Necessary and sufficient conditions for the well 1/(1 + r)⁷ to bind

In the continuum in three dimensions, H = −∇² − g v(r) (ħ = 1, mass ½), with v(r) = 1/(1 + r)⁷. For angular momenta ℓ = 0, 1, 2, 4, 5, 7 and 10, bound the coupling at which the first bound state appears.

Bounds and their coefficients are rounded outwards (lower bounds down, sufficient couplings up). The table of lower bounds and the errors come from the printed numbers.

With t = ln r and λ = ℓ + ½, a sector binds exactly when some w(t), which stands for √r times the radial function, has ∫(w′² + λ²w²) dt < g∫q w² dt, where q = r²v. Hölder's inequality and the sharp Sobolev inequality on the line then require g^p I(p) ≥ C(2λ)^(2p−1), with I(p) = ∫q^p dt and C = p^p Γ(p)²/((p − 1)^(p−1) Γ(2p)) (Glaser–Martin–Grosse–Thirring). p = 1 is Bargmann's condition. Below, y = 1 + r.

I(1) = ∫₁^∞ [1/y⁶ − 1/y⁷] dy = 1/5 − 1/6 = 1/30 ≈ 0.0333333, so g ≥ 60λ
I(5/4) = ∫ r^(3/2)/(1 + r)^(35/4) dr ≈ 0.0103697, so g ≥ 99.712λ^(6/5)
I(3/2) = ∫ r²/(1 + r)^(21/2) dr = 16/4845 ≈ 0.00330237, so g ≥ 115.15λ^(4/3)
I(2) = ∫₁^∞ [1/y¹¹ − 3/y¹² + 3/y¹³ − 1/y¹⁴] dy = 1/10 − 3/11 + 1/4 − 1/13 = 1/2860 ≈ 0.000349650, so g ≥ 123.50λ^(3/2)
I(3) = ∫₁^∞ [1/y¹⁶ − 5/y¹⁷ + 10/y¹⁸ − 10/y¹⁹ + 5/y²⁰ − 1/y²¹] dy = 1/15 − 5/16 + 10/17 − 5/9 + 5/19 − 1/20 = 1/232560 ≈ 4.29997×10⁻⁶, so g ≥ 118.74λ^(5/3)
I(4) = ∫₁^∞ [1/y²¹ − 7/y²² + 21/y²³ − 35/y²⁴ + 35/y²⁵ − 21/y²⁶ + 7/y²⁷ − 1/y²⁸] dy = 1/20 − 1/3 + 21/22 − 35/23 + 35/24 − 21/25 + 7/26 − 1/27 = 1/17760600 ≈ 5.63044×10⁻⁸, so g ≥ 111.39λ^(7/4)
I(6) = ∫₁^∞ [1/y³¹ − 11/y³² + 55/y³³ − 165/y³⁴ + 330/y³⁵ − 462/y³⁶ + 462/y³⁷ − 330/y³⁸ + 165/y³⁹ − 55/y⁴⁰ + 11/y⁴¹ − 1/y⁴²] dy = 1/30 − 11/31 + 55/32 − 5 + 165/17 − 66/5 + 77/6 − 330/37 + 165/38 − 55/39 + 11/40 − 1/41 = 1/94783859040 ≈ 1.05503×10⁻¹¹, so g ≥ 100.74λ^(11/6)
p → ∞ is Hardy's bound. q peaks at r ≈ 0.400, where dq/dr = −r(5r − 2)/(1 + r)⁸ vanishes, and q ≤ 0.015179 gives g ≥ 65.880λ².

The resulting lower bounds on g are:
ℓ | p = 1 | 5/4 | 3/2 | 2 | 3 | 4 | 6 | ∞
0 | 30.0 | 43.4 | 45.69 | 43.6 | 37.4 | 33.1 | 28.2 | 16.4
1 | 90.0 | 162 | 197 | 226.8 | 233.3 | 226.4 | 211 | 148
2 | 150 | 299 | 390 | 488 | 546.8 | 553.65 | 540 | 411
4 | 270 | 606 | 855 | 1178 | 1456 | 1548 | 1587.6 | 1334
5 | 330 | 771 | 1117 | 1592 | 2034 | 2200 | 2293.6 | 1992
7 | 450 | 1118 | 1690 | 2536 | 3412 | 3786 | 4050 | 3705
10 | 630 | 1675 | 2647 | 4201 | 5978 | 6822 | 7505 | 7263

As v never rises, the s wave also needs √g ∫√v dr ≥ π/2 (Calogero–Cohn), and ∫√v dr = 2/5 = 0.4 gives g ≥ 15.4. Martin's s-wave condition is g² ∫v dr ∫r²v dr ≥ 1. Here ∫v dr = 1/6 ≈ 0.166667 and ∫r²v dr = 1/4 − 2/5 + 1/6 = 1/60 ≈ 0.0166667, so g ≥ 18.9.

Any trial w gives a sufficient coupling, the left side's integral over the right's. Calogero's has a kink at r = R, and the Sobolev optimizers are smooth.
ℓ = 0: √min(r/R, R/r) with R = 0.38 gives 1/0.018446, or 54.3. √sech(ln(r/0.37)) gives (3π/8)/0.0257017, or 45.838.
ℓ = 1: min(r/R, R/r)^(3/2) with R = 0.39 gives 3/0.0089864, or 334. sech²(3 ln(r/0.38)/4) gives (24/5)/0.0204156, or 235.12.
ℓ = 2: min(r/R, R/r)^(5/2) with R = 0.39 gives 5/0.0057735, or 867. sech³(5 ln(r/0.38)/6) gives (64/7)/0.0164928, or 554.36.
ℓ = 4: min(r/R, R/r)^(9/2) with R = 0.39 gives 9/0.0033156, or 2715. sech⁵(9 ln(r/0.39)/10) gives (1536/77)/0.0125582, or 1588.45.
ℓ = 5: min(r/R, R/r)^(11/2) with R = 0.39 gives 11/0.0027274, or 4034. sech⁸(11 ln(r/0.39)/16) gives (32768/1105)/0.0128410, or 2309.4.
ℓ = 7: min(r/R, R/r)^(15/2) with R = 0.39 gives 15/0.0020104, or 7462. sech⁸(15 ln(r/0.39)/16) gives (98304/2431)/0.00979357, or 4129.1.
ℓ = 10: min(r/R, R/r)^(21/2) with R = 0.39 gives 21/0.0014403, or 14581. sech⁸(21 ln(r/0.4)/16) gives (688128/12155)/0.00716660, or 7900.

A validated node count gives the true thresholds, and relative errors are measured from the middle of its interval. The table has them for the better upper bound and for the best finite p above. Its last columns share out the latter's loss, unless that is negligible, between the two inequalities, in the true state (uncertified).
ℓ | between | upper bound's error | p | its error | Hölder's share | Sobolev's
0 | 45.8015 and 45.8016 | 0.080% | 3/2 | 0.24% | 76% | 24%
1 | 234.424 and 234.425 | 0.30% | 3 | 0.48% | 63% | 37%
2 | 554.094 and 554.095 | 0.048% | 4 | 0.080% | 68% | 32%
4 | 1588.197 and 1588.198 | 0.016% | 6 | 0.038% | 66% | 34%
5 | 2302.80 and 2302.81 | 0.29% | 6 | 0.40% | 54% | 46%
7 | 4127.25 and 4127.26 | 0.045% | 6 | 1.9% | 53% | 47%
10 | 7852.0 and 7852.1 | 0.61% | 6 | 4.4% | 52% | 48%